How much frustration a ferromagnet on the maple-leaf lattice with the diameters of its hexagons survives, J = (−1, −1, −1, J₄)

Spins 1/2 sit on the infinite maple-leaf lattice with the diameters of its hexagons. Its 2D cell has six sites (A1 to A6), and A4(1,1) is A4 shifted by (1,1) cells. Each cell's 18 bonds form four symmetry classes:
class 1, J₁ = −1: A1–A3, A1–A6, A2–A4, A2–A5, A3–A6, A4–A5 (making triangles)
class 2, J₂ = −1: A1–A2, A3–A4(1,1), A5–A6(0,−1) (making dimers)
class 3, J₃ = −1: A1–A4(1,1), A1–A5, A2–A3(−1,−1), A2–A6, A3–A5(0,1), A4–A6(0,−1) (making hexagons)
class 4, J₄ > 0: A1–A2(1,0), A3–A4(1,2), A5–A6(1,0) (diameters, making dimers)
H = Σ J Sᵢ·Sⱼ counts each bond once, with ħ = 1. Bound J₄*, the largest J₄ at which the fully polarized state is a ground state.

Bounds are rounded outwards (lower ones down, upper ones up). Gaps and percentages come from the printed bounds.

Let p₁, p₂, p₃, p₄ average the singlet projector Π = 1/4 − S·S by class. A cell's energy exceeds the polarized state's by 6p₁ + 3p₂ + 6p₃ − 3J₄p₄. Three spins obey aΠ₁₂ + bΠ₂₃ ≥ Π₁₃/(1/a + 1/b) for a, b > 0, like conductances in series. The path A1–A5–A3(0,−1)–A2(1,0) spans a class-4 bond. Sharing each ferromagnetic coupling among that path's symmetry copies gives 2/3 to each of its three class-3 bonds. So J₄* ≥ 1/(3 × 3/2) = 2/9.

To test magnons of long wavelength, tilt the spins by small angles proportional to u = 0, −1, 2, −3, −2, 1 on A1, A2, A3, A4, A5, A6, growing by 9 and 0 per cell along the axes. A bond's Π is then proportional to (Δu)², and by class Σ(Δu)² is 4 × 1² + 2 × 2² = 12, 1² + 3² + 4² = 26, 2 × 2² + 2 × 4² + 2 × 6² = 112 and 4² + 8² + 12² = 224. So J₄* ≤ (12 + 26 + 112)/224 = 75/112 < 0.670.

Each of these optimized states lies below the polarized one for J₄ over its entry, by interval arithmetic.
state | J₄* ≤
one magnon, with Bloch phases (0°, 1°) per cell | 0.667
24 unentangled spins, repeated by (2,0) (0,2), with p₄ = 0.50 | 0.754
one 16-site and one 8-site cluster, repeated by (2,0) (0,2), with p₄ = 0.62 | 0.666
one 16-site and one 8-site cluster joined by six 4-site gates, repeated by (2,0) (0,2), with p₄ = 0.62 | 0.661
A search for compact bound states of two, three or four magnons found none that beats one magnon.

Spread the coefficients of 6p₁ + 3p₂ + 6p₃ − 3J₄p₄ over a cluster to make an operator W, perhaps with added terms whose weights cancel over equivalent places. If W ≥ 0, then summing its symmetry copies shows that no state lies below the polarized one, so J₄* ≥ J₄. Here are six of 50 clusters tried with tuned weights, each the best trade-off of bound and simplicity in its size range, except IV, picked as a weaker contrast:
I, a square with three of its eleven neighbours: A1, A5, A3(0,−1), A2(1,0), A6(1,0), A4(1,1), A6(0,−1)
II, a square with five of its eleven neighbours: A1, A5, A3(0,−1), A2(1,0), A6(1,0), A4(1,1), A6(0,−1), A4(1,0), A2
III, A1 with its six neighbours and four further sites: A1, A4(1,1), A3, A6, A2, A5, A2(1,0), A6(1,0), A3(0,−1), A2(1,1), A5(1,1)
IV, a class-1 triangle with six of its nine neighbours and three further sites: A1, A3, A6, A2, A5(0,1), A4(1,1), A5, A4(0,1), A2(1,1), A1(0,1), A6(1,0), A3(−1,−1)
V, A1 with its six neighbours and six further sites: A1, A4(1,1), A3, A6, A2, A5, A2(1,0), A6(1,0), A3(0,−1), A4, A6(0,−1), A2(1,1), A5(1,1)
VI, A1 with its six neighbours and seven further sites: A1, A4(1,1), A3, A6, A2, A5, A2(1,0), A6(1,0), A3(0,−1), A4, A6(0,−1), A2(1,1), A5(1,1), A5(0,1)
The table has the best J₄ at which a search by Newton's method certified each, to 0.001, with the number of free weights in brackets.
cluster | sites | equal weights | tuned weights | added pair terms | added four-site terms | gap relative to 0.661 | seconds
I | 7 | 0.342 | 0.419 (7) | 0.422 (12) | 0.445 (48) | 33% | 0.5
II | 9 | 0.442 | 0.462 (11) | 0.467 (25) | not run | 29% | 0.8
III | 11 | 0.363 | 0.486 (17) | 0.502 (38) | not run | 24% | 5
IV | 12 | 0.302 | 0.319 (3) | 0.322 (6) | not run | 51% | 2
V | 13 | 0.369 | 0.500 (22) | 0.517 (57) | not run | 22% | 32
VI | 14 | 0.337 | 0.500 (24) | 0.528 (66) | not run | 20% | 39

At J₄ = 0.46, number the sites of II from 1 to 9 and share out these weights evenly:
Π, class 1, total 6: 1.9 over 2–9; 1.6 over 3–7; 2.5 over 4–8
Π, class 2, total 3: 1.2 over 1–9; 0.8 over 2–7; 1 over 3–8
Π, class 3, total 6: 0.6 over 1–2; 1.4 over 1–6; 0.7 over 2–3; 0.5 over 3–4; 1.4 over 4–5; 1.4 over 5–6
Π, class 4, total −1.38: −0.6 over 1–4; −0.4 over 2–5; −0.38 over 3–6
Interval Cholesky factorization proves W ≥ 0.0021 outside the polarized multiplet, where it vanishes, so J₄* ≥ 0.46. The table's 0.462 comes from a separate certificate at that J₄, with the weights tuned to seven decimals.

The best lower bound is the table's entry for VI with added pair terms, whose certificate isn't printed. So 0.528 ≤ J₄* ≤ 0.661. Cluster VI closes 70% of the distance from 2/9 to 0.661.